Weighted clusters for the spin-1/2 Heisenberg model in a field on an eight-coordinated trigonal net, J = (1, 0.8, 0.8), h = 2.5

Spins 1/2 sit on an infinite eight-coordinated trigonal net. Its 3D cell has six sites (A1 to A6), and A6(1,1,−1) is A6 shifted by (1,1,−1) cells. Each cell's 24 bonds form three symmetry classes:
class 1, J₁ = 1: A1–A6, A1–A6(1,1,−1), A2–A4, A2–A4(1,1,−1), A3–A5, A3–A5(1,1,−1) (making chains)
class 2, J₂ = 0.8: A1–A2, A1–A2(0,1,1), A1–A3, A1–A3(−1,1,0), A2–A3, A2–A3(−1,0,−1), A4–A5, A4–A5(−1,0,−1), A4–A6, A4–A6(0,−1,−1), A5–A6, A5–A6(1,−1,0) (making sheets)
class 3, J₃ = 0.8: A1–A2(0,1,0), A1–A3(−1,0,0), A2–A3(0,0,−1), A4–A5(−1,0,0), A4–A6(0,0,−1), A5–A6(0,−1,0) (making chains)
H = Σ J Sᵢ·Sⱼ − h Σ Sᶻᵢ counts each bond once, with h = 2.5 and ħ = 1. Bound the ground-state energy per site, e.

Bounds are rounded outwards (lower ones down, upper ones up). Gaps and percentages come from the printed numbers.

Let c₁, c₂, c₃ be the means of ⟨S·S⟩ over each class and m that of ⟨Sᶻ⟩ over the sites. Then e = c₁ + 1.6 c₂ + 0.8 c₃ − 2.5 m. Let each bond take the field (25/68)|J| from each end. One bond splits by its total Sᶻ, with levels −0.75, 0.25, −2/17, 21/34 in class 1; −0.6, 0.2, −8/85, 42/85 in classes 2 and 3. Term by term, e ≥ −0.75 − 3 × 0.6 = −2.5500.

Any state bounds e from above. These repeat a unit along the given cell vectors, perhaps with commuting or disjoint gates on top, so that interval arithmetic can evaluate them on the infinite lattice.
optimized unit | repeated by | e ≤
six unentangled spins | (1,0,0) (0,1,0) (0,0,1) | −0.8290
six spins with 24 commuting gates exp(−iθSᶻSᶻ), one a bond, in local axes | (1,0,0) (0,1,0) (0,0,1) | −0.9065
two 12-site clusters | (1,1,1) (1,−1,−1) (0,1,−1) | −0.8769
two 12-site clusters joined by six 4-site gates | (1,1,1) (1,−1,−1) (0,1,−1) | −0.9000

For Anderson's cluster bound, spread one cell's total couplings, 6 for c₁, 9.6 for c₂, 4.8 for c₃ and −15 for m, over the matching terms in a cluster, to make an operator W. Averaged over its symmetry copies, ⟨W⟩ = 6e in the ground state, so e ≥ λ/6 for its lowest eigenvalue λ. The weights can be tuned, and other terms added with weights that cancel over equivalent places, since neither changes that average. These are five of 38 clusters tried with tuned weights, each the best trade-off of bound and simplicity in its size range, except IV, picked as a weaker contrast:
I, a square with three of its 22 neighbours: A1, A2, A4, A6, A5, A3, A3(−1,0,0)
II, a square with five of its 22 neighbours: A1, A2, A4, A6, A5, A3, A3(−1,0,0), A5(−1,0,0), A4(0,0,1)
III, a class-2 triangle with six of its 18 neighbours and three further sites: A1, A2, A3, A1(0,−1,0), A2(0,0,1), A3(−1,0,0), A4(1,1,−1), A5(1,1,−1), A6(1,1,−1), A4(1,1,0), A5(0,1,−1), A6(1,0,−1)
IV, a square with six of its 22 neighbours and two further sites: A1, A2, A1(0,−1,0), A3(−1,0,0), A3, A2(0,0,1), A4, A5(0,1,−1), A6, A6(1,0,−1), A5, A4(1,1,0)
V, a square with eight of its 22 neighbours and two further sites: A1, A2, A1(0,−1,0), A3(−1,0,0), A3, A2(0,0,1), A4, A5(0,1,−1), A6, A6(1,0,−1), A5(−1,0,0), A4(1,1,−1), A5, A4(1,1,0)

The table has certified lower bounds on e, with the number of free weights in brackets. The gap is from a row's best bound to the best trial state's energy, relative to that energy's magnitude, 0.9065.
cluster | sites | bonds by class | equal weights | tuned weights | added pair terms | added three-site terms | gap | seconds
I | 7 | 3+6+1 | −1.4677 | −1.2928 (13) | −1.2046 (37) | −1.1927 (91) | 32% | 1
II | 9 | 4+7+3 | −1.2566 | −1.1727 (19) | −1.1490 (69) | not run | 27% | 0.9
III | 12 | 6+12+6 | −1.1140 | −1.1140 (2) | −1.1140 (4) | −1.1140 (18) | 23% | 1
IV | 12 | 6+12+3 | −1.2625 | −1.1939 (2) | −1.1294 (6) | −1.1250 (20) | 24% | 4
V | 14 | 8+12+5 | −1.2034 | −1.1066 (16) | −1.0867 (78) | not run | 20% | 33
On V, tuned weights close 33% of the gap from −1.2034 and added pair terms 6.7%.

Number the sites of III from 1 to 12. Equal weights put 1 for c₁ on 1–9, 2–7, 3–8, 4–12, 5–10, 6–11; 0.8 for c₂ on 1–2, 1–3, 2–3, 4–5, 4–6, 5–6, 7–8, 7–9, 8–9, 10–11, 10–12, 11–12; 0.8 for c₃ on 1–6, 2–4, 3–5, 7–11, 8–12, 9–10; −1.25 for m on 1, 2, 3, 4, 5, 6, 7, 8, 9, 10, 11, 12. For total Sᶻ = 0, 1, 2, 3, 4, W's lowest levels are −5.9575, −6.5501, −6.6838, −6.2164, −5.3473, and no other sector goes below the least of them. Interval Cholesky factorization proves W ≥ −6.6838, so e ≥ −1.1140.

The best lower bound is the table's entry for V with added pair terms, whose certificate isn't printed. So −1.0867 ≤ e ≤ −0.9065, which is 0.0775 to 0.2577 below the unentangled state's −0.8290.
uncertified mean | optimum of cluster V | best trial state | difference × coefficient in e
c₁ | −0.2464 | −0.2253 | 0.0211
c₂ | −0.1570 | −0.0835 | 0.1176
c₃ | −0.2515 | −0.0843 | 0.1338
m | 0.1551 | 0.1921 | −0.0925
The last column adds up to 0.1800, which differs from cluster V's gap of 0.1802 owing to rounding.

Retuning cluster III, without added terms, at other values of h gives these bounds, beside its uncertified means:
h | e ≥ | c₁ | c₂ | c₃ | m
1 | −0.9930 | −0.53 | −0.19 | −0.19 | 0.00
1.5 | −1.0084 | −0.41 | −0.17 | −0.25 | 0.08
2 | −1.0501 | −0.41 | −0.17 | −0.25 | 0.08
3 | −1.1973 | −0.29 | −0.14 | −0.23 | 0.17
3.5 | −1.2861 | −0.20 | −0.07 | −0.13 | 0.25
4.5 | −1.5579 | −0.05 | 0.002 | −0.02 | 0.33
Used as a trial state at another h, the original ground state has energy e + (−m)(h − 2.5), which can't be below that row's bound. Since e ≤ −0.9065, h = 4.5 gives m ≤ (−1.5579 + 0.9065)/(−2) ≤ 0.326 and h = 1 gives m ≥ (−0.9930 + 0.9065)/1.5 ≥ −0.058.